The shared deuteron in 6-hydroxy-1-formylfulvene

In 6-hydroxy-1-formylfulvene (SMILES O=CC1=CC=C/C1=C/O), let x be the part of the nuclei's displacement that changes sign when the deuteron moves from one O to the other, and y the accompanying part that does not, in mass-weighted units of 0.378 and 0.388 √u Å. In cm⁻¹, on the whole plane,

H = −118 ∂²/∂x² − 112 ∂²/∂y² + V(x) + 873(y − x²)², V = −838.1x² + 497x⁴.

The surface was fitted to MP2/def2-TZVP energies near the valley, for |x| ≤ 1 (rms error 10 cm⁻¹); the rounded numbers define H. With other modes frozen and an approximate barrier, its splittings can be far from the molecule's. Bound the lowest levels that are even and odd in x, E₀ and E₁, and δ = E₁ − E₀. All claims are about this model, not about experiment.

Bounds, including intermediate ones, derived ones and any figure marked "at least", are rounded outwards (lower ones down, upper ones up). Percentages and values of δ come from the printed numbers.

The valley y = x² has minima of −353.3 at x = ±0.918. At each x, the motion in y is an oscillator with ground energy √(112·873) ≥ 312.691. Replacing it by that number lowers H (Brattsev and Epstein's form of the Born–Oppenheimer bound). The remaining −118 d²/dx² + V has certified levels above −68.905 and 147.231, so E₀ and E₁ are at least 243.786 and 459.922.

The same oscillator state, f(x)exp(−a(y − x²)²/2) with a = √(873/112), gives Born and Huang's upper bounds. Its dependence on x adds 2·118·ax² ≤ 658.9x² to V, and the levels are at most 472.142 and 932.794. Holding the Gaussian at y = 0.29 instead turns V into 73.4193 − 1344.44x² + 1370x⁴, and gives 385.672 and 770.151.

For a convergent lower bound, set aside 0.2 of the spring as a fixed oscillator:

873(y − x²)² = 174.6(y − 0.29)² + 698.4S² − (174.6/0.8)(x² − 0.29)², S = y − 0.29 − (x² − 0.29)/0.8.

V plus the negative term is about −8146.705 + 2298.99x² + 278.75(x² − 5.4)². So H is two oscillators, with quanta 1041.7 and 279.68, plus squares. Bazley and Fox's S² ≥ SPS, with P the projector on products of N states in x, of one parity, and L in y, and the like for the other square, leaves a finite matrix. The upper ends are Ritz values in (N + 1) × (L + 1) states. Past 8 × 6, each row is the tightest on E₀ of three sizes tried.

N × L | E₀ | E₁ | δ | time
3 × 2 | [−820, 365] | [191, 649] | [−174, 1469] | 20 ms
4 × 3 | [302, 357] | [576, 629] | [219, 327] | 20 ms
6 × 4 | [335, 349] | [604, 624] | [255, 289] | 30 ms
8 × 6 | [344.1, 345.9] | [618.1, 620.3] | [272.2, 276.2] | 40 ms
8 × 11 | [345.418, 345.438] | [619.789, 619.802] | [274.351, 274.384] | 80 ms
11 × 15 | [345.43255, 345.43288] | [619.79899, 619.79913] | [274.36611, 274.36658] | 200 ms

This passes the adiabatic lower bound at 4 × 3. Relative to the zero-point energy 699, that bound is off by 15%, Born and Huang's by 18% and the fixed Gaussian's by 5.8%. For this model of 6-hydroxy-1-formylfulvene with a deuteron, the best bounds above give 274.36611 ≤ δ ≤ 274.36658. Differences of one-sided bounds are not bounds: the valley alone gives δ ≈ 216.136 (too low), Born and Huang's state gives δ ≈ 460.652 (too high) and the fixed Gaussian gives δ ≈ 384.479 (too high). E₀ lies above the saddle's energy plus the zero-point energy in y, by at least 32.

Gaps and ratios use the printed bounds unless stated. Intermediate decimals and uncertified values are each rounded from full precision.